A lower bound worked in full for fluoroketene (FCHCO), (4e, 4o)

The model geometry is planar Cs, with these bond lengths in Å: C1–O 1.16; C1–C2 1.30; C2–F 1.34; C2–H 1.09. Angles: O–C1–C2 180°, F–C2–C1 126°, H–C2–C1 120°. H is the Coulomb Hamiltonian of 4 electrons in the 4 natural orbitals of a ¹A′ CASSCF/cc-pVDZ solution, with 13 inner orbitals (11 a′, 2 a″) kept full.

Orbitals (Cs labels; main atomic weights):
1 (a″): mixed π; C2 2p 59%, C1 2p 27%
2 (a′): in-plane π(C1–O); O 2p 65%, C1 2p 33%
3 (a′): in-plane π*(C1–O); C1 2p 60%, O 2p 33%
4 (a″): π*(C1–O, C1–C2); C1 2p 49%, C2 2p 37%

With E_pq = Σ_σ a†_pσ a_qσ, and leaving out the constant energy of the nuclei and inner orbitals, H = Σ h_pq E_pq + ½ Σ (pq|rs)(E_pq E_rs − δ_qr E_ps). The integrals below, rounded to whole millihartrees (mEh), define this finite model, whose lower bounds say nothing about the continuum. Those not related to them by permutation symmetry are zero.
h₁₁ = −1499, h₂₂ = −1865, h₃₃ = −1446, h₄₄ = −1219, h₁₄ = −150, h₂₃ = 57
(11|11) = 455, (22|22) = 602, (33|33) = 589, (44|44) = 492, (11|22) = 332, (11|33) = 368, (11|44) = 458, (22|33) = 573, (22|44) = 372, (33|44) = 409
(12|12) = 5, (13|13) = 9, (14|14) = 132, (23|23) = 179, (24|24) = 8, (34|34) = 12
(11|14) = −45, (11|23) = 35, (12|13) = 1, (12|24) = 6, (12|34) = 2, (13|24) = 2, (13|34) = 9, (14|22) = 103, (14|23) = −19, (14|33) = 98, (14|44) = −26, (22|23) = −116, (23|33) = −69, (23|44) = 38, (24|34) = 4

Enclose its lowest singlet energy E by a trial state and a certificate short enough to check.

Energy bounds are rounded outwards (lower ones down, upper ones up), and floors on eigenvalues and the certificate's constant are rounded down. Gaps come from the printed energies.

The determinant Φ with occupations |2200⟩ has E₀ = 2h₁₁ + 2h₂₂ + (11|11) + (22|22) + 4(11|22) − 2(12|12) = −4353. These orthogonal functions have its spin:
E₃₂²Φ/2, with coupling to Φ (23|23) = 179, lies −2h₂₂ + 2h₃₃ − (22|22) + (33|33) − 4(11|22) + 4(11|33) + 2(12|12) − 2(13|13) = 961 above it
E₄₁²Φ/2, with coupling to Φ (14|14) = 132, lies −2h₁₁ + 2h₄₄ − (11|11) + (44|44) − 4(11|22) + 4(22|44) + 2(12|12) − 2(24|24) = 751 above it
E₃₁²E₄₂²Φ/4, with coupling to Φ 0
On Φ and these, H − E₀ has the lower triangle [0; 179, 961; 132, 0, 751; 0, 132, 179, 1716]. The coefficients 1, −0.18, −0.17, 0.03 give E ≤ −4353 − 58.1867/1.0622 ≤ −4407.77. Full CI, which is numerically exact, gives E ≤ −4408.477, so the correlation energy E₀ − E is 55.477 mEh.

On 4 electrons, H is a sum over pairs of K = (h + h′)/3 + v, where h and h′ act on the pair's two electrons and v is their repulsion. A singlet has on average 3 singlet and 3 triplet pairs. Each costs at least K's lowest eigenvalue for its spin (the D condition). The normalized pair 11 has 2×(−1499)/3 + 455 = −544.3, and 12 has (−1499 − 1865)/3 + 332 ± 5. Here are K's blocks, as rounded lower triangles, each with a floor on its eigenvalues that was proved by exact elimination.
Singlet 11, 14, 22, 23, 33, 44: [−544.3; −134.4, −316.0; 5.0, 8.5, −641.3; 1.4, 4.0, −137.2, −351.7; 9.0, 12.7, 179.0, −70.7, −375.0; 132.0, −107.5, 8.0, 5.7, 12.0, −320.7] ≥ −753.8
Singlet 12, 13, 24, 34: [−784.3; 55.0, −604.7; 59.0, −17.0, −648.0; −17.0, 57.0, 61.0, −467.3] ≥ −829.1
Triplet 12, 13, 24, 34: [−794.3; 53.0, −622.7; −47.0, 21.0, −664.0; 21.0, −39.0, 53.0, −491.3] ≥ −831.9
Triplet 14: −580.0
Triplet 23: at least −709.7
So E ≥ −3×829.1 − 3×831.9 = −4983.0, a gap of 1036% of the correlation energy.

Holes give the Q condition. The full shell has the Fock elements F₁₁ = −1499 + 455 + 2×332 − 5 + 2×368 − 9 + 2×458 − 132 = 1126, F₂₂ = −1865 + 602 + 2×332 − 5 + 2×573 − 179 + 2×372 − 8 = 1099, F₃₃ = −1446 + 589 + 2×368 − 9 + 2×573 − 179 + 2×409 − 12 = 1643, F₄₄ = −1219 + 492 + 2×458 − 132 + 2×372 − 8 + 2×409 − 12 = 1599, F₁₄ = 166 and F₂₃ = 13, and the energy tr(h + F) = −562. Its 4 holes have −F for h and the same repulsion, and form 3 singlet and 3 triplet pairs.
Singlet 11, 14, 22, 23, 33, 44: [−295.7; −141.9, −318.3; 5.0, 8.5, −130.7; 1.4, 4.0, −170.2, −162.0; 9.0, 12.7, 179.0, −103.7, −506.3; 132.0, −115.0, 8.0, 5.7, 12.0, −574.0] ≥ −640.5
Singlet 12, 13, 24, 34: [−404.7; 31.7, −546.0; 53.7, −17.0, −519.3; −17.0, 51.7, 37.7, −659.7] ≥ −695.3
Triplet 12, 13, 24, 34: [−414.7; 29.7, −564.0; −41.7, 21.0, −535.3; 21.0, −33.7, 29.7, −683.7] ≥ −704.4
Triplet 14: at least −582.4
Triplet 23: −520.0
So E ≥ −562 − 3×695.3 − 3×704.4 = −4761.1, a gap of 636%.

Subtracting squares first does better. Let γ_pq = ⟨E_pq⟩ and Γ_pq,rs = Σ_στ ⟨a†_pσ a†_qτ a_sτ a_rσ⟩ = Γ_qp,sr = Γ_rs,pq in a real state, so that ⟨H⟩ = Σ h_pq γ_pq + ½ Σ (pr|qs) Γ_pq,rs. ‖B‖² is ⟨B†B⟩ summed over any spin components, P†_pq = a†_p↑a†_q↓ + a†_q↑a†_p↓ (one term if p = q), and σ_pq = a†_p σ a_q with Pauli's matrices.
s₁ = ‖P†₂₂ − 0.51P†₂₃ + 0.18P†₃₃‖² = 1.5526 − 1.2601γ₂₂ − 0.2925γ₃₃ + 1.2036γ₂₃ + 0.5Γ₂₂,₂₂ + 0.2601Γ₂₃,₂₃ + 0.2601Γ₂₃,₃₂ + 0.0162Γ₃₃,₃₃ − 1.02Γ₂₂,₂₃ + 0.18Γ₂₂,₃₃ − 0.1836Γ₂₃,₃₃
s₂ = ‖σ₂₂ − 0.1σ₁₄‖² = 3γ₂₂ + 0.03γ₄₄ − 0.02Γ₁₄,₁₄ − 0.01Γ₁₄,₄₁ − 3Γ₂₂,₂₂ + 0.4Γ₁₂,₂₄ + 0.2Γ₁₂,₄₂
s₃ = ‖P†₁₁ − 0.49P†₁₄ + 0.17P†₄₄‖² = 1.5091 − 1.2401γ₁₁ − 0.269γ₄₄ + 1.1466γ₁₄ + 0.5Γ₁₁,₁₁ + 0.2401Γ₁₄,₁₄ + 0.2401Γ₁₄,₄₁ + 0.01445Γ₄₄,₄₄ − 0.98Γ₁₁,₁₄ + 0.17Γ₁₁,₄₄ − 0.1666Γ₁₄,₄₄
s₄ = ‖σ₂₃ − 0.19σ₃₂ + 0.06σ₁₄ − 0.02σ₄₁‖² = 0.0012γ₁₁ + 0.1083γ₂₂ + 3γ₃₃ + 0.0108γ₄₄ − 0.008Γ₁₄,₁₄ − 0.004Γ₁₄,₄₁ − 2.0722Γ₂₃,₂₃ − 1.0361Γ₂₃,₃₂ + 0.0072Γ₁₁,₄₄ + 0.1256Γ₁₂,₃₄ + 0.0628Γ₁₂,₄₃ − 0.2552Γ₁₃,₂₄ − 0.1276Γ₁₃,₄₂ + 1.14Γ₂₂,₃₃
s₅ = ‖E₁₄ − 0.56E₂₃ + 0.2E₄₁ − 0.17E₃₂‖² = 0.04γ₁₁ + 0.0289γ₂₂ + 0.3136γ₃₃ + γ₄₄ + 1.04Γ₁₄,₄₁ + 0.3425Γ₂₃,₃₂ + 0.4Γ₁₁,₄₄ − 0.564Γ₁₂,₄₃ − 1.188Γ₁₃,₄₂ + 0.1904Γ₂₂,₃₃
s₆ = ‖P†₁₁ + 0.9P†₂₂‖² = 1.81 − γ₁₁ − 0.81γ₂₂ + 0.5Γ₁₁,₁₁ + 0.405Γ₂₂,₂₂ + 0.9Γ₁₁,₂₂
s₇ = ‖σ₃₃‖² = 3γ₃₃ − 3Γ₃₃,₃₃
s₈ = ‖E₂₃ + 0.58E₁₄ + 0.15E₃₂ + 0.04E₄₁‖² = 0.0016γ₁₁ + 0.0225γ₂₂ + γ₃₃ + 0.3364γ₄₄ + 0.338Γ₁₄,₄₁ + 1.0225Γ₂₃,₃₂ + 0.0464Γ₁₁,₄₄ + 0.254Γ₁₂,₄₃ + 1.172Γ₁₃,₄₂ + 0.3Γ₂₂,₃₃
s₉ = ‖P†₁₄ + 0.42P†₂₂‖² = 2.1764 − γ₁₁ − 0.1764γ₂₂ − γ₄₄ + Γ₁₄,₁₄ + Γ₁₄,₄₁ + 0.0882Γ₂₂,₂₂ + 0.84Γ₁₄,₂₂
s₁₀ = ‖σ₁₄ − 0.17σ₄₁ − 0.06σ₂₃‖² = 0.0867γ₁₁ + 0.0108γ₃₃ + 3γ₄₄ − 2.0578Γ₁₄,₁₄ − 1.0289Γ₁₄,₄₁ − 0.0072Γ₂₃,₂₃ − 0.0036Γ₂₃,₃₂ + 1.02Γ₁₁,₄₄ − 0.0408Γ₁₂,₃₄ − 0.0204Γ₁₂,₄₃ + 0.24Γ₁₃,₂₄ + 0.12Γ₁₃,₄₂

In ⟨H⟩ − 265s₁ − 28.1s₂ − 261s₃ − 29s₄ − 101s₅ − 2.5s₆ − 42.2s₇ − 64s₈ − 16s₉ − 5s₁₀, these coefficients change:
constant: −1.5526×265 − 1.5091×261 − 1.81×2.5 − 2.1764×16 ≥ −844.67
γ₁₁: −1499 + 1.2401×261 − 0.0012×29 − 0.04×101 + 2.5 − 0.0016×64 + 16 − 0.0867×5 ≈ −1161.44
γ₂₂: −1865 + 1.2601×265 − 3×28.1 − 0.1083×29 − 0.0289×101 + 0.81×2.5 − 0.0225×64 + 0.1764×16 ≈ −1618.03
γ₃₃: −1446 + 0.2925×265 − 3×29 − 0.3136×101 − 3×42.2 − 64 − 0.0108×5 ≈ −1677.82
γ₄₄: −1219 − 0.03×28.1 + 0.269×261 − 0.0108×29 − 101 − 0.3364×64 + 16 − 3×5 ≈ −1271.48
γ₁₄: −300 − 1.1466×261 ≈ −599.26
γ₂₃: 114 − 1.2036×265 ≈ −204.95
Γ₁₁,₁₁: 227.5 − 0.5×261 − 0.5×2.5 = 95.75
Γ₁₄,₁₄: 458 + 0.02×28.1 − 0.2401×261 + 0.008×29 − 16 + 2.0578×5 ≈ 390.42
Γ₁₄,₄₁: 132 + 0.01×28.1 − 0.2401×261 + 0.004×29 − 1.04×101 − 0.338×64 − 16 + 1.0289×5 ≈ −67.8
Γ₂₂,₂₂: 301 − 0.5×265 + 3×28.1 − 0.405×2.5 − 0.0882×16 ≈ 250.38
Γ₂₃,₂₃: 573 − 0.2601×265 + 2.0722×29 + 0.0072×5 ≈ 564.2
Γ₂₃,₃₂: 179 − 0.2601×265 + 1.0361×29 − 0.3425×101 − 1.0225×64 + 0.0036×5 ≈ 40.11
Γ₃₃,₃₃: 294.5 − 0.0162×265 + 3×42.2 ≈ 416.81
Γ₄₄,₄₄: 246 − 0.01445×261 ≈ 242.23
Γ₁₁,₁₄: −90 + 0.98×261 = 165.78
Γ₁₁,₂₂: 5 − 0.9×2.5 = 2.75
Γ₁₁,₄₄: 132 − 0.17×261 − 0.0072×29 − 0.4×101 − 0.0464×64 − 1.02×5 ≈ 38.95
Γ₁₂,₂₄: 12 − 0.4×28.1 = 0.76
Γ₁₂,₃₄: 4 − 0.1256×29 + 0.0408×5 ≈ 0.56
Γ₁₂,₄₂: 206 − 0.2×28.1 = 200.38
Γ₁₂,₄₃: −38 − 0.0628×29 + 0.564×101 − 0.254×64 + 0.0204×5 ≈ 0.99
Γ₁₃,₂₄: 4 + 0.2552×29 − 0.24×5 ≈ 10.2
Γ₁₃,₄₂: −38 + 0.1276×29 + 1.188×101 − 1.172×64 − 0.12×5 ≈ 10.08
Γ₁₄,₂₂: 12 − 0.84×16 = −1.44
Γ₁₄,₄₄: −52 + 0.1666×261 ≈ −8.52
Γ₂₂,₂₃: −232 + 1.02×265 = 38.3
Γ₂₂,₃₃: 179 − 0.18×265 − 1.14×29 − 0.1904×101 − 0.3×64 ≈ 59.81
Γ₂₃,₃₃: −138 + 0.1836×265 ≈ −89.35
Sharing each, unrounded, among its equal moments gives new integrals, and a new K.
Singlet 11, 14, 22, 23, 33, 44: [−582.80; −24.02, −488.35; 2.75, −1.02, −577.93; 1.41, 4.00, −21.23, −494.30; 9.00, 12.73, 59.81, −111.49, −284.93; 38.95, −147.27, 8.00, 5.66, 12.00, −363.19] ≥ −589.84
Singlet 12, 13, 24, 34: [−589.49; 1.84, −569.42; 0.69, 10.14, −583.17; 0.78, 7.12, 7.84, −562.10] ≥ −589.74
Triplet 12, 13, 24, 34: [−599.49; −0.16, −587.42; 0.07, 0.06, −599.17; −0.21, 10.88, −0.16, −586.10] ≥ −599.51
Triplet 14: at least −352.77
Triplet 23: at least −574.52
So E ≥ −844.67 − 3×589.84 − 3×599.51 = −4412.72, a gap of 7.6%, and with the short trial state −4412.72 ≤ E ≤ −4407.77.

What each square buys, with the weights optimized afresh each time:
square | E ≥ with those up to it | E ≥ with all but it
s₁ | −4688 | −4629
s₂ | −4619 | −4580.3
s₃ | −4472.0 | −4589.8
s₄ | −4447.4 | −4416.2
s₅ | −4423.6 | −4443.7
s₆ | −4421.5 | −4416.7
s₇ | −4419.5 | −4418.0
s₈ | −4416.7 | −4417.4
s₉ | −4413.2 | −4415.3
s₁₀ | −4412.3 | −4413.2

A semidefinite program over all squares of aa, a†a† and a†a (DQG) certifies −4409.067 (a gap of 1.1%, in 0.02 s). Adding T1 and T2′, the sums of two squares of cubic operators whose three-electron terms cancel, gives −4408.484 (a gap of 0.013%, in 0.04 s).